Spectral gap of a quantum graph with twelve vertices and 18 wires

The wires are AB, AD, AI, BC, BE, CD, DG, EF, EK, FG, GH, GJ, HI of length 1; AC, DI, FH, HJ, JL of length 2. The Hamiltonian is −d²/dx², with ψ continuous and outgoing slopes that add up to zero at each vertex, so λ₁ = 0. Bound the gap λ₂. Does an extra wire raise it or lower it?

Bounds are rounded outwards (lower ones down, upper ones up). Percentages and ratios come from the printed bounds.

Cutting EK or JL disconnects the graph, so rearrangement compares it only with an interval of the same length 23 (Nicaise): λ₂ ≥ π²/529 ≥ 0.0186.

From above, take ψ linear on each wire, with A = −3, B = −4, C = −4, D = −2, E = −3, F = 0, G = 2, H = 2, I = −1, J = 6, K = −3, L = 12.

wire | ℓ | ∫ψ′² | ∫ψ | ∫ψ²
AB | 1 | 1 | −7/2 | 37/3
AC | 2 | 1/2 | −7 | 74/3
AD | 1 | 1 | −5/2 | 19/3
AI | 1 | 4 | −2 | 13/3
BC | 1 | 0 | −4 | 16
BE | 1 | 1 | −7/2 | 37/3
CD | 1 | 4 | −3 | 28/3
DG | 1 | 16 | 0 | 4/3
DI | 2 | 1/2 | −3 | 14/3
EF | 1 | 9 | −3/2 | 3
EK | 1 | 0 | −3 | 9
FG | 1 | 4 | 1 | 4/3
FH | 2 | 2 | 2 | 8/3
GH | 1 | 0 | 2 | 4
GJ | 1 | 16 | 4 | 52/3
HI | 1 | 9 | 1/2 | 1
HJ | 2 | 8 | 8 | 104/3
JL | 2 | 18 | 18 | 168
all | 23 | 94 | 5/2 | 997/3

With its mean removed, λ₂ ≤ 94/(997/3 − (5/2)²/23) = 25944/91649 ≤ 0.2831.

On all such functions, ∫ψ′² − 0.27∫ψ² has the diagonal (3.05, 2.73, 2.14, 3.05, 2.73, 2.14, 3.64, 2.46, 2.14, 1.55, 0.91, 0.32) and the off-diagonals −1.045 for ℓ = 1 and −0.59 for ℓ = 2. Of its pivots 3.05, 2.37, 1.37, 1.13, 1.58, 1.45, 0.846, −1.02, 32.8, 1.29, 0.480, 0.019, one is negative, so these functions' gap exceeds 0.27. The rest of a general ψ vanishes at the vertices, adds its energy without a cross term, and costs at least π²/4. By Cauchy–Schwarz, 1/λ₂ ≤ 1/0.27 + 4/π², so λ₂ ≥ 0.2433. Dividing the wires into equal elements, the same two arguments give:

length | nodes | lower | upper | width/upper | time
1 | 17 | 0.2580 | 0.2651 | 2.7% | 2 ms
1/2 | 40 | 0.2590 | 0.2608 | 0.69% | 3 ms
1/4 | 86 | 0.25927 | 0.25970 | 0.17% | 5 ms
1/8 | 178 | 0.25932 | 0.25944 | 0.046% | 20 ms

On a wire of length ℓ, a solution of energy k² is fixed by its end values, which allows an exact count. The number of levels below k² is Σ⌊kℓ/π⌋ plus the number of negative Gaussian pivots of the vertex matrix with diagonal Σ cot kℓ and off-diagonals −1/sin kℓ.

Here every kℓ is below π, so only the pivots count.

k | pivots, A to L | count
0.50926 | 5.99, 4.67, 2.68, 2.21, 3.09, 2.84, 1.63, −2.24, 60.1, 2.49, 0.945, 1.6×10⁻⁵ | 1
0.50927 | 5.99, 4.67, 2.68, 2.21, 3.09, 2.84, 1.63, −2.25, 60.0, 2.49, 0.945, −3.8×10⁻⁵ | 2

The count alone gives 0.259345 ≤ λ₂ ≤ 0.259356, and its lower bound is 14 times the first one.

An extra wire adds both a connection and some length. The same count is repeated for four of the 66 pairs of vertices, starting where the trial ψ differs most.

added | ℓ | trial ψ at its vertices | new λ₂ ≥ | new λ₂ ≤ | change of midpoint
BL | 1 | −4, 12 | 0.45782 | 0.45783 | +77%
BL | 3 | −4, 12 | 0.32430 | 0.32431 | +25%
BL | 8 | −4, 12 | 0.11504 | 0.11505 | −56%
BH | 1 | −4, 2 | 0.29058 | 0.29059 | +12%
BH | 3 | −4, 2 | 0.27040 | 0.27041 | +4.3%
BH | 8 | −4, 2 | 0.16867 | 0.16868 | −35%
BI | 1 | −4, −1 | 0.26002 | 0.26003 | +0.26%
BI | 3 | −4, −1 | 0.24525 | 0.24526 | −5.4%
BI | 8 | −4, −1 | 0.14996 | 0.14997 | −42%
BK | 1 | −4, −3 | 0.25045 | 0.25046 | −3.4%
BK | 3 | −4, −3 | 0.22320 | 0.22321 | −14%
BK | 8 | −4, −3 | 0.11200 | 0.11201 | −57%

Among these, the largest rise is 77%, for BL of length 1, and the largest fall is 57%, for BK of length 8.